Exactly solvable pieces for the spin-1/2 Heisenberg model on a bond-depleted body-centred cubic lattice, J = (1, 1)

Spins 1/2 sit on an infinite body-centred cubic lattice with 5/12 of its bonds removed. Its 3D cell has three sites (A, B1, B2), and B1(0,−1,0) is B1 shifted by (0,−1,0) cells. Each cell's seven bonds form two symmetry classes:
class 1, J₁ = 1: A–B1, A–B1(0,−1,0), A–B1(0,0,1), A–B2, A–B2(0,1,0), A–B2(0,0,−1) (making sheets)
class 2, J₂ = 1: A–A(1,0,0) (making chains)
H = Σ J Sᵢ·Sⱼ counts each bond once, with ħ = 1. Bound the ground-state energy per site, e.

Decimal bounds are rounded outwards (lower ones down, upper ones up). Gaps and percentages come from the printed numbers.

Let cₖ be the mean of ⟨S·S⟩ over class k. The classes have 2 and 1/3 bonds per site, so e = 2c₁ + (1/3)c₂. An operator inequality on a small piece, averaged over its symmetry copies, constrains c₁ and c₂ in any state. Minimizing e under such constraints gives a lower bound. A piece's sites are numbered as listed, and a sum of spins shares its letter with its quantum number.

Single bonds allow −3/4 ≤ c₁, c₂ ≤ 1/4, so e ≥ −7/4, with the optimum c = (−3/4, −3/4).

Stars.
(a) On the six-arm star {A, B1, B2, B1(0,−1,0), B1(0,0,1), B2(0,1,0), B2(0,0,−1)}, K = S₂+…+S₇ and T = S₁+K give S₁·K = (1/2)T(T+1) − (1/2)K(K+1) − 3/8, with minimum −2 at (K, T) = (3, 5/2) (next −3/2 at (2, 3/2), then −1 at (1, 1/2)). Its six bonds of class 1 give 6c₁ ≥ −2, which the last optimum's −9/2 violates.
(b) On the eight-arm star {A, B1, B2, A(1,0,0), A(−1,0,0), B1(0,−1,0), B1(0,0,1), B2(0,1,0), B2(0,0,−1)}, K = S₂+…+S₉ and T = S₁+K give S₁·K = (1/2)T(T+1) − (1/2)K(K+1) − 3/8, with minimum −5/2 at (K, T) = (4, 7/2) (next −2 at (3, 5/2), then −3/2 at (2, 3/2)). Its bonds 1–2, 1–3, 1–6, 1–7, 1–8, 1–9 (class 1) and 1–4, 1–5 (class 2) give 6c₁ + 2c₂ ≥ −5/2, which the last optimum's −6 violates.
By (a) and (b), e = (1/6)(6c₁) + (1/6)(6c₁ + 2c₂) ≥ −1/3 − 5/12 = −3/4, now at c = (−1/3, −1/4).

Complete multipartite pieces.
(c) On the square {A, A(0,1,0), B1, B2(0,1,0)} (opposite corners first), K = S₁+S₂, L = S₃+S₄ and T = K+L give K·L = (1/2)T(T+1) − (1/2)L(L+1) − (1/2)K(K+1), with minimum −2 at (K, L, T) = (1, 1, 0) (next −1 at (1, 1, 1)). Its four bonds of class 1 give 4c₁ ≥ −2, which the last optimum's −4/3 satisfies.
They gain nothing, as c = (−1/3, −1/4) still satisfies the one inequality kept for these pieces.

Trial states give upper bounds.
Put B1 and B2 down and A up, reversing with each step along the first axis. Then 6 of 6 and 1 of 1 bonds are antiparallel, so c = (−1/4, −1/4) and e ≤ −7/12 < −0.5833.
On each antiparallel bond, with i up and j down, now apply exp(−2iθ SˣᵢSʸⱼ), and write s = sin θ, u = cos θ. These gates commute, and a partner of spin S shortens a site's mean spin by u^(2S). Summing 2S over a site's partners gives m = 8 (A) and 3 (B1, B2). With g = uᵐ⁻¹, a gated bond's ⟨S·S⟩ is multiplied by gᵢgⱼ + s(gᵢ + gⱼ):
  c₁ = −(1/4)u⁹ − (1/4)su² − (1/4)su⁷
  c₂ = −(1/4)u¹⁴ − (1/2)su⁷
At s = 0.18, c ≈ (−0.2992, −0.2787) and e ≤ −0.6913.

Each row keeps the pieces above it, except in the last column. Gaps run from the exact fractions above to the −0.6913 of the gated state, relative to its magnitude.
pieces added | inequalities kept for these pieces (the strongest for each left side) | e ≥ | gap | e ≥ from these and single bonds
single bonds | 4 | −1.7500 | 153% | −1.7500
stars | 6 | −0.7500 | 8.5% | −0.7500
complete multipartite pieces | 1 | −0.7500 | 8.5% | −1.2500
The last column also rests on:
  for complete multipartite pieces, e = (1/3)c₂ + (1/2)(4c₁) ≥ −1/4 − 1 = −5/4
Of the inequalities kept in all rows together, four aren't printed above, as no bound in the table needs them.

So −0.7500 ≤ e ≤ −0.6913. The gated state leaves slack 0.2048 in (a) and 0.1474 in (b). Multiplied by 1/6 and 1/6, that is 58% and 42% of the gap of 0.0587. With e ≤ −0.6913, the inequalities above force −0.334 ≤ c₁ ≤ −0.274; −0.427 ≤ c₂ ≤ −0.073. Separable pairs have c₁ ≥ −1/4, so there are entangled bonds in class 1.